Ground-state bootstrap of two coupled Kerr oscillators and one linear mode with two-photon driving

Bosonic modes a, b and c have, with no cut-off on the number of quanta,
  H = a†²a² − 0.5(a†² + a²) + b†²b² + 4c†c + 2(a†b† + ab) − 0.25(b†²c + c†b²).
Bound its lowest eigenvalue E₀ on both sides.

Bounds, including derived ones, are rounded outwards (lower ones down, upper ones up). Widths and growth factors come from the printed numbers.

Means are taken in a ground state, averaged over (a, b) → (−a, −b) and complex conjugation, so they are real. The equations of motion are
  [a, H] = 2a†a² − a† + 2b†
  [b, H] = 2b†b² − 0.5b†c + 2a†
  [c, H] = −0.25b² + 4c
Stationarity, ⟨[O, H]⟩ = 0, gives
  O = c: −0.25⟨b²⟩ + 4⟨c⟩ = 0
  O = a²: 4⟨a†a³⟩ + 2⟨a²⟩ − 2⟨a†a⟩ + 4⟨b†a⟩ − 1 = 0
  O = a†b: −2⟨a†b†a²⟩ + 2⟨b†²ab⟩ − 0.5⟨c†ab⟩ + 2⟨a²⟩ + ⟨ab⟩ − 2⟨b²⟩ = 0
  O = ab: 2⟨a†a²b⟩ + 2⟨b†ab²⟩ − 0.5⟨b†ac⟩ + 2⟨a†a⟩ − ⟨b†a⟩ + 2⟨b†b⟩ + 2 = 0
  O = b²: 4⟨b†b³⟩ − ⟨b†bc⟩ + 4⟨b†a⟩ + 2⟨b²⟩ − 0.5⟨c⟩ = 0
No operator lowers the ground energy, so ⟨O†[H, O]⟩ ≥ 0:
  O = a: −2⟨a†²a²⟩ + ⟨a²⟩ − 2⟨ab⟩ ≥ 0
  O = a†: 2⟨a†²a²⟩ − ⟨a²⟩ + 4⟨a†a⟩ + 2⟨ab⟩ ≥ 0
  O = b: −2⟨b†²b²⟩ + 0.5⟨c†b²⟩ − 2⟨ab⟩ ≥ 0
  O = b†: 2⟨b†²b²⟩ − 0.5⟨c†b²⟩ + 2⟨ab⟩ + 4⟨b†b⟩ ≥ 0
  O = a†a: 2⟨a²⟩ − 2⟨ab⟩ ≥ 0
  O = a†b: 2⟨a†²b†a²b⟩ − 2⟨a†b†²ab²⟩ + 0.5⟨a†c†ab²⟩ − 2⟨a†a²b⟩ − ⟨b†a²b⟩ + 4⟨a†b†ab⟩ + 2⟨b†ab²⟩ − 2⟨b†²b²⟩ + 0.5⟨c†b²⟩ − 4⟨ab⟩ ≥ 0

For a short certificate, H equals −4.9 + v†Gv, where the positive pivots of G's Gaussian elimination show that it is a sum of squares:
  v = (b², ab, a², c, b†b, a†b, a†a, 1), G = [0.558, 0.109, 0, −0.25, 0, 0.238, 0, 0; 0.109, 0.889, −0.216, 0, −0.238, 0, 0, 2; 0, −0.216, 0.132, 0, 0, 0, 0, −0.5; −0.25, 0, 0, 4, 0, 0, 0, 0; 0, −0.238, 0, 0, 0.442, −0.109, −0.527, −0.3035; 0.238, 0, 0, 0, −0.109, 0.165, 0.216, −0.216; 0, 0, 0, 0, −0.527, 0.216, 0.868, −0.434; 0, 2, −0.5, 0, −0.3035, −0.216, −0.434, 4.9], pivots ≈ 0.56, 0.87, 0.078, 3.9, 0.33, 0.0042, 0.017, 0.036
So E₀ ≥ −4.9.

By themselves, squares O†O with O above weight 2 add nothing, since their leading terms can't cancel. They count in the rows that impose both ⟨O†O⟩ ≥ 0 and ⟨O†[H, O]⟩ ≥ 0. The weights are 1 for a and b and 2 for c. The table has the least and greatest ⟨H⟩ that the constraints allow, for all O up to a weight, from exactly checked semidefinite duals. The width between them is relative to 1.29, the best upper bound's gain over the best coherent state, whose energy is about −3.214.

constraints | free moments | lower | upper | width | seconds
squares only | 38 | −4.531 | none | — | 0.04
both, weight 2 | 51 | −4.530 | −2.30 | 1.7 | 0.1
both, weight 3 | 178 | −4.517 | −4.27 | 0.19 | 4

A trial state with 18 oscillator states a mode gives E₀ ≤ −4.503. With constraints left out at weight 3, each bound's distance from the opposite end of the best interval, [−4.517, −4.503], grows by the factor in brackets:

restriction | lower | upper
O above weight 2 only annihilates | −4.530 (×1.9) | −2.30 (×9.0)
O above weight 2 has at most one creation operator | −4.520 (×1.2) | −3.86 (×2.7)
no O above weight 2 mixes modes | −4.530 (×1.9) | −2.37 (×8.7)
⟨O†[H, O]⟩ ≥ 0 only to weight 2, stationarity kept | −4.524 (×1.5) | −2.53 (×8.0)
⟨O†O⟩ only to weight 2 | −4.528 (×1.8) | −3.66 (×3.5)

With ⟨H⟩ at most the trial state's energy, the constraints bound other means, beside uncertified values.

mean of | certified at weight 3 | an optimum with squares only
a†a | [1.43, 1.57] | 1.52
b†b | [1.30, 1.42] | 1.37
c†c | [0.00196, 0.00275] | 0.0037
a†²a² | [1.57, 1.77] | 1.72
a†² + a² | [1.79, 1.98] | 1.95
a†b + b†a | [−1.78, −1.55] | −1.69
a†b† + ab | [−3.202, −3.170] | −3.21
a†b†ab | [2.565, 2.639] | 2.65

The best coherent state, rounded to a = −1.2, b = 1.1 and c = 0.1, gives E₀ ≤ −3.202. On the Fock states |0, 0, 0⟩, |1, 1, 0⟩, |2, 2, 0⟩, |3, 1, 0⟩, |3, 3, 0⟩,
  H = [0, 2, 0, 0, 0; 2, 0, 4, −0.5√6, 0; 0, 4, 4, 0, 6; 0, −0.5√6, 0, 6, 0; 0, 0, 6, 0, 12],
and the vector (−0.5, 1, −0.7, 0.12, 0.26) gives E₀ ≤ −3.96. The ratio ⟨a†²a²⟩/⟨a†a⟩² is in [0.63, 0.87], so the number distribution is narrower than Poisson's. The covariance of a†a and b†b is positive, in [0.33, 0.78].